A correlation in the attractive lattice gas on the kagome lattice

The infinite kagome lattice has sites A, B and C in each cell (x,y). The bonds are A–B, A–B(−1,0), A–C, A–C(0,−1), B–C, B–C(1,−1) and their translates, where a bare letter means cell 0. Each site holds n = 0 or 1 particles. The Boltzmann weight has a factor 2^(nᵢnⱼ) for each bond and (1/5)^nᵢ for each site. Bound ⟨nᵢnⱼ⟩ on sites A and B, averaged over the lattice's symmetries, in any periodic Gibbs state.

Bounds are rounded outwards (lower ones down, upper ones up), and the gaps between them come from the printed numbers.

Averaging over lattice symmetries keeps a state Gibbs. In a Gibbs state any finite set of free sites has Boltzmann probabilities given its boundary (the Dobrushin–Lanford–Ruelle equations), but the boundary's distribution is unknown. So any quantity's average lies between its least and greatest conditional mean, and terms that average to zero by symmetry may be added to it first. The tables give these conditional means, with one boundary state for each distinct row of means, and in each ⟨X⟩ is the wanted average.

Let site 0 = A be free, with the boundary 1 = B, 2 = B(−1,0), 3 = C, 4 = C(0,−1). Take X = (n₀n₁ + n₀n₂ + n₀n₃ + n₀n₄)/4, Y = n₀, V = (n₁ + n₂ + n₃ + n₄)/4 and W = (n₁n₃ + n₂n₄)/2. By symmetry ⟨Y⟩ = ⟨V⟩ and ⟨X⟩ = ⟨W⟩.
boundary | odds 0:1 | X | Y | V | W | X + (5/3)(Y − V) | X + (14/9)(Y − V) + (5/9)(X − W)
0000 | 5:1 | 0 | 1/6 | 0 | 0 | 0.278 | 7/27
0001 | 5:2 | 1/14 | 2/7 | 1/4 | 0 | 0.131 | 0.167
0011 | 5:4 | 2/9 | 4/9 | 1/2 | 0 | 7/54 | 7/27
0101 | 5:4 | 2/9 | 4/9 | 1/2 | 1/2 | 7/54 | −0.019
0111 | 5:8 | 6/13 | 8/13 | 3/4 | 1/2 | 0.237 | 0.231
1111 | 5:16 | 16/21 | 16/21 | 1 | 1 | 0.365 | 7/27
X + (5/3)(Y − V) is least at 0011 and 0101, so ⟨X⟩ ≥ 7/54. X + (14/9)(Y − V) + (5/9)(X − W) is greatest at 0000, 0011 and 1111, so ⟨X⟩ ≤ 7/27.

Let sites 0 = B(−1,0) and 1 = A be free, with the boundary 2 = A(−1,0), 3 = C(−1,0), 4 = C(0,−1), 5 = B, 6 = C. Take X = n₀n₁, Y = (n₀ + n₁)/2, V = (n₂ + n₃ + n₄ + n₅ + n₆)/5 and W = (n₀n₄ + n₁n₄)/2. By symmetry ⟨Y⟩ = ⟨V⟩ and ⟨X⟩ = ⟨W⟩.
boundary | odds 00:01:10:11 | X | Y | V | W | X + (17/27)(Y − V) + (31/78)(X − W) | X + (6/7)(Y − V) + (7/17)(X − W)
00000 | 25:5:5:2 | 2/37 | 7/37 | 0 | 0 | 0.195 | 0.238
00001 | 25:10:5:4 | 1/11 | 23/88 | 1/5 | 0 | 0.166 | 0.181
00011 | 25:20:5:8 | 4/29 | 41/116 | 2/5 | 0 | 0.1634 | 0.155
00100 | 25:10:10:8 | 8/53 | 18/53 | 1/5 | 18/53 | 0.164 | 0.193
00101 | 25:20:10:16 | 16/71 | 31/71 | 2/5 | 31/71 | 0.164 | 0.170
00111 | 25:40:10:32 | 32/107 | 57/107 | 3/5 | 57/107 | 0.164 | 0.145
01001 | 25:10:10:8 | 8/53 | 18/53 | 2/5 | 0 | 0.173 | 0.161
01011 | 25:20:10:16 | 16/71 | 31/71 | 3/5 | 0 | 0.212 | 0.178
01101 | 25:20:20:32 | 32/97 | 52/97 | 3/5 | 52/97 | 0.208 | 0.190
01111 | 25:40:20:64 | 64/149 | 94/149 | 4/5 | 94/149 | 0.243 | 0.202
11011 | 25:20:20:32 | 32/97 | 52/97 | 4/5 | 0 | 0.295 | 0.2395
11111 | 25:40:40:128 | 128/233 | 168/233 | 1 | 168/233 | 0.305 | 0.23955
X + (17/27)(Y − V) + (31/78)(X − W) is least at 00011, so ⟨X⟩ ≥ 0.1634. X + (6/7)(Y − V) + (7/17)(X − W) is greatest at 11111, so ⟨X⟩ ≤ 0.2396.

Let sites 0 = C(0,−1), 1 = B(−1,0) and 2 = A be free, with the boundary 3 = A(0,−1), 4 = B(0,−1), 5 = A(−1,0), 6 = C(−1,0), 7 = B, 8 = C. Take X = (n₀n₁ + n₀n₂ + n₁n₂)/3, Y = (n₀ + n₁ + n₂)/3, V = (n₃ + n₄ + n₅ + n₆ + n₇ + n₈)/6 and W = (n₃n₄ + n₅n₆ + n₇n₈)/3. By symmetry ⟨Y⟩ = ⟨V⟩ and ⟨X⟩ = ⟨W⟩.
boundary | X | Y | V | W | X + (17/26)(Y − V) − (1/212)(X − W) | X + (21/37)(Y − V) + (4/31)(X − W)
000000 | 9/119 | 53/238 | 0 | 0 | 0.221 | 0.212
000001 | 98/873 | 248/873 | 1/6 | 0 | 0.188 | 0.193
000011 | 62/397 | 142/397 | 1/3 | 1/3 | 0.173 | 0.147
000101 | 88/543 | 127/362 | 1/3 | 0 | 0.1727 | 0.193
000111 | 83/378 | 0.428 | 1/2 | 1/3 | 0.173 | 0.164
001111 | 104/359 | 363/718 | 2/3 | 2/3 | 0.186 | 0.150
010101 | 104/459 | 194/459 | 1/2 | 0 | 0.175 | 0.212
010111 | 0.298 | 328/653 | 2/3 | 1/3 | 0.191 | 0.200
011111 | 0.3814 | 0.5811 | 5/6 | 2/3 | 0.218 | 0.201
111111 | 0.47424 | 0.65773 | 1 | 1 | 0.253 | 0.21214
X + (17/26)(Y − V) − (1/212)(X − W) is least at 000101, so ⟨X⟩ ≥ 0.1727. X + (21/37)(Y − V) + (4/31)(X − W) is greatest at 111111, so ⟨X⟩ ≤ 0.2122.

Using every such identity gives a linear program for the boundary states' probabilities. Each row below adds one set of free sites, which replaces any that it contains. Gaps are relative to |⟨nᵢnⱼ⟩|, which is 0.185 at the last row's midpoint.
region added | unknowns | ⟨nᵢnⱼ⟩ ≥ | ⟨nᵢnⱼ⟩ ≤ | gap | time
each single site | 7 | 0.130 | 0.260 | 70% | 0.01 s
B(−1,0), A | 20 | 0.167 | 0.212 | 24% | 0.02 s
C(0,−1), B(−1,0), A | 16 | 0.172 | 0.212 | 22% | 0.02 s
A, B, A(1,0) | 52 | 0.173 | 0.204 | 17% | 0.05 s
A, C, B(−1,1), A(0,1) | 128 | 0.180 | 0.192 | 6.5% | 0.1 s
B(0,−1), C(0,−1), A(1,−1), A, B | 200 | 0.180 | 0.192 | 6.5% | 0.4 s
B(0,−1), C(0,−1), A(1,−1), C(1,−1), A, B | 141 | 0.180 | 0.192 | 6.5% | 0.2 s
A, B, C, A(1,0), C(1,0), A(0,1), B(0,1) | 72 | 0.1827 | 0.1885 | 3.1% | 0.2 s
A, B, C, A(1,0), C(1,0), A(0,1), B(0,1), A(1,1) | 76 | 0.1829 | 0.1885 | 3.0% | 0.3 s
A, B, C, A(1,0), B(1,0), C(1,0), A(0,1), B(0,1), C(0,1) | 180 | 0.1843 | 0.1860 | 0.92% | 2 s

In row 8, the range is [0.0988, 0.3922] from one region and its own symmetries alone, [0.1752, 0.2040] with identities between single sites and [0.1825, 0.1885] with those between pairs. With the weight 2^(nᵢnⱼ) changed to w^(nᵢnⱼ), row 8 gives [0.0433, 0.0434] at w = 5/4, [0.0680, 0.0683] at w = 3/2, [0.7957, 0.7999] at w = 3 and [0.9820, 0.9821] at w = 5.